Free energy of a spin-1/2 Heisenberg cluster of seven sites

Quantum spins a, b, c, d, e, f, g of size 1/2 have H = ΣJ S·S′ = a·b + a·e + a·f + b·c + b·d + b·e + c·d + c·g + d·e. With ħ and Boltzmann's constant 1, bound F = −T ln Z at T = 1/2.

Bounds are rounded outwards (lower ones down, upper ones up), and the gaps between them come from the printed numbers.

There are 2⁷ = 128 states. With X = S(S + 1) = 3/4, the means mₙ of Hⁿ over them are m₁ = 0, m₂ = ΣJ²XX′/3 = (9×(3/4)²)/3 = 27/16 and, with three triangles, abe, bcd and bde, m₃ = (2/3)ΣΠ(JX) − ΣJ³XX′/6 = (2/3)(3×27/64) − (81/16)/6 = 0. Exact integer traces give the next ones as 1629/256, −165/128, 125559/4096, −36183/2048.

Adding angular momenta, a·(b + e + f) ≥ −5/4, c·(b + d + g) ≥ −5/4 and (b·d + b·e + d·e) ≥ −3/4, so H ≥ −13/4. Parallel spins give the ceiling 9/4.

Z/128 is the mean over the spectrum of φ(x) = exp(−2x), whose derivatives alternate in sign. A Gauss, Radau or Lobatto rule replaces the spectrum by a few weighted nodes with the same first K moments. It fixes none, one or both of those two ends as nodes, and the others are the roots of an orthogonal polynomial. By Hermite's remainder it overestimates Z if it has a node at −13/4, and otherwise underestimates it.
K = 2: Radau gives (27/196) φ(−13/4) + (169/196) φ(27/52) ≈ 91.63 + 0.31, so F ≥ −4.687.
   Radau gives (3/4) φ(−3/4) + (1/4) φ(9/4) ≈ 3.361 + 0.003, so F ≤ −3.032.
K = 3: Lobatto gives (81/1298) φ(−13/4) + (750/1003) φ(−3/10) + (71/374) φ(9/4) ≈ 41.51 + 1.36 + 0.002, so F ≥ −4.306.
   Gauss, from the roots of 16x² − 27, gives 0.5000 φ(−3√3/4) + 0.5000 φ(3√3/4) ≈ 6.719 + 0.037, so F ≤ −3.381.
K = 4: Radau, from the roots of 3408x² − 2600x − 4401, gives 0.03371 φ(−13/4) + 0.5912 φ(−0.8172) + 0.3751 φ(1.580) ≈ 22.42 + 3.03 + 0.02, so F ≥ −4.045.
   Radau, from the roots of 144x² + 200x − 93, gives 0.29548 φ(−1.7566) + 0.5664 φ(0.3677) + (25/181) φ(9/4) ≈ 9.91 + 0.27 + 0.002, so F ≤ −3.586.
K = 5: Lobatto, from the roots of 18672x² + 11200x − 16479, gives 0.01879 φ(−13/4) + 0.405026 φ(−1.28607) + 0.4569 φ(0.6862) + 0.1193 φ(9/4) ≈ 12.498 + 5.303 + 0.116 + 0.001, so F ≥ −3.869.
   Gauss, from the roots of 480x³ + 176x² − 1810x − 297, gives 0.1876 φ(−2.055) + 0.5554 φ(−0.1627) + 0.2570 φ(1.851) ≈ 11.43 + 0.77 + 0.01, so F ≤ −3.677.
K = 6: Radau, from the roots of x³ − 0.46323x² − 3.1377x + 0.45295, gives 0.011506 φ(−13/4) + 0.27737 φ(−1.6309) + 0.49638 φ(0.14229) + 0.21474 φ(1.9519) ≈ 7.65 + 7.24 + 0.37 + 0.004, so F ≥ −3.789.
   Radau, from the roots of x³ + 1.7999x² − 1.7802x − 1.5444, gives 0.1209 φ(−2.283) + 0.46959 φ(−0.6155) + 0.30971 φ(1.099) + 0.099845 φ(9/4) ≈ 11.63 + 1.61 + 0.03 + 0.001, so F ≤ −3.718.

Twenty traces took <0.01 s. Gaps are relative to −T ln 128 − F, which is 1.32 at the last row's midpoint, and some odd K are skipped.
K | F ≥ | F ≤ | gap
6 | −3.789 | −3.718 | 5.4%
7 | −3.758 | −3.735 | 1.7%
8 | −3.7488 | −3.7420 | 0.52%
9 | −3.7453 | −3.7436 | 0.13%
10 | −3.74445 | −3.74406 | 0.030%
12 | −3.744153 | −3.744140 | 0.00098%
14 | −3.74414407 | −3.74414370 | 2.8×10⁻⁵%
For the lower bound at K = 6, the bond-by-bond floor −27/4 gives −4.564, and the floor −2.86 from a certified diagonalization gives −3.764.

The susceptibility has χT = tr M²e^(−H/T)/Z, with M = ΣSᶻ. The same rules bound that trace, on the spectrum weighted by M², and it is divided by the opposite bound on Z. The mean of M² over all states is ΣX/3 = 7/4, that of M²H is (2/9)ΣJXX′ = 9/8, and higher powers of H give 225/64, 621/128, 14291/1024, 45069/2048. With K = 12:
T | F ≥ | F ≤ | χT ≥ | χT ≤
2 | −10.116 | −10.115 | 1.267 | 1.268
1 | −5.628 | −5.627 | 0.942 | 0.943
1/2 | −3.745 | −3.744 | 0.580 | 0.581
1/4 | −3.125 | −3.122 | 0.31 | 0.33
1/8 | −3.01 | −2.94 | 0.14 | 0.62